Stability against breakup of charges (−2, +4, −1, −1) of masses (2, 1.5, 1, 1) in a plane

Four point charges move in a continuous plane, with H = Σ pᵢ²/2mᵢ + Σᵢ<ⱼ qᵢqⱼ/rᵢⱼ and ħ = 1. Particles 1 to 4 have charges −2, +4, −1, −1 and masses 2, 1.5, 1, 1. E is the bottom of the spectrum, at zero total momentum, with identical particles symmetric in space. Labels such as 12 name groups of particles. Is there a bound state, and by how much?

All bounds are rounded outwards (lower ones down, upper ones up). Percentages come from the printed numbers and, except the first trial function's, are rounded down.

By the HVZ theorem the continuum starts at the lowest breakup into two fragments. A trial energy proves binding only against lower bounds on those. A fragment with no attraction counts as 0, and a pair with attraction −g/r and ν = 1/mᵢ + 1/mⱼ has −2g²/ν. Triples are bounded below by a verified local energy (Barta) or by their pairs. Upper bounds come from Gaussians or from their own breakups. Rounded outwards:
12: g = 8, ν = 7/6, energy [−109.715, −109.714]
23, 24: g = 4, ν = 5/3, energy −19.2
123, 124: [−116.949, −116.474], at least 6.1% below its pair 12
234: [−33.741, −33.666], at least 75% below its pair 23

The breakups, up to symmetry, are:
fragments | their charges | energy
123 + 4 | +1, −1 | [−116.949, −116.474]
12 + 34 | +2, −2 | [−109.715, −109.714]
234 + 1 | +2, −2 | [−33.741, −33.666]
13 + 24 | −3, +3 | −19.2
134 + 2 | −4, +4 | 0
The lowest is 123 + 4. If the lowest breakup has oppositely charged fragments, their 1/r tail binds them. Here every breakup is of that type. So the system is bound whatever a trial function gives.

A first trial function is exp(−Σ aᵢⱼrᵢⱼ²), with a₁₂ = 74, a₂₃ = a₂₄ = 1.7 and the rest zero. Its kinetic energy is Σaν ≈ (74 × 7/6 + 2 × 1.7 × 5/3) ≈ 92.0. Each ⟨1/r⟩ is √(2π/Ω), where Ω is the pair's resistance in a network of conductances aᵢⱼ: Ω₁₂ = 0.01351, Ω₁₃ = Ω₁₄ = 0.6017, Ω₂₃ = Ω₂₄ = 0.5882, Ω₃₄ = 1.176. The potential energy is −8 × 21.57 + 4 × 3.231 − 8 × 3.268 + 2.311 ≈ −183.5. The total, about −91.5, is 22% short of −116.949.

Sums of such Gaussians, symmetrized and with every aᵢⱼ locally optimized as a random search adds terms, under a growing cap on their widths, give in ball arithmetic the upper bounds U. Margins are relative, and rounded down.
Gaussians | U | margin below −116.949 | below −116.474 (no proof) | seconds
1 | −93.6 | −20.0% | −19.7% | 0.03
3 | −115.7 | −1.07% | −0.665% | 0.1
8 | −119.0 | 1.75% | 2.16% | 0.4
20 | −119.692 | 2.34% | 2.76% | 1.3
60 | −119.818 | 2.45% | 2.87% | 2.7
200 | −119.827 | 2.46% | 2.87% | 11

U first passes −116.949 with eight Gaussians. The system is bound, by at least 2.87. A separate splitting of H into triples gives E ≥ −121.45, so the binding energy is at most 4.98.

In the last trial state (⟨1/r⟩ is rounded so as to raise the energy, and ⟨r⟩ is uncertified):
pairs | qᵢqⱼ | ⟨1/r⟩ | ⟨r⟩ | ⟨r⟩ of the pair alone
12 | −8 | 27.203 | 0.0738 | 0.0729
13, 14 | +2 | 5.1634 | 0.379 | –
23, 24 | −4 | 5.7118 | 0.375 | 0.208
34 | +1 | 3.0154 | 0.555 | –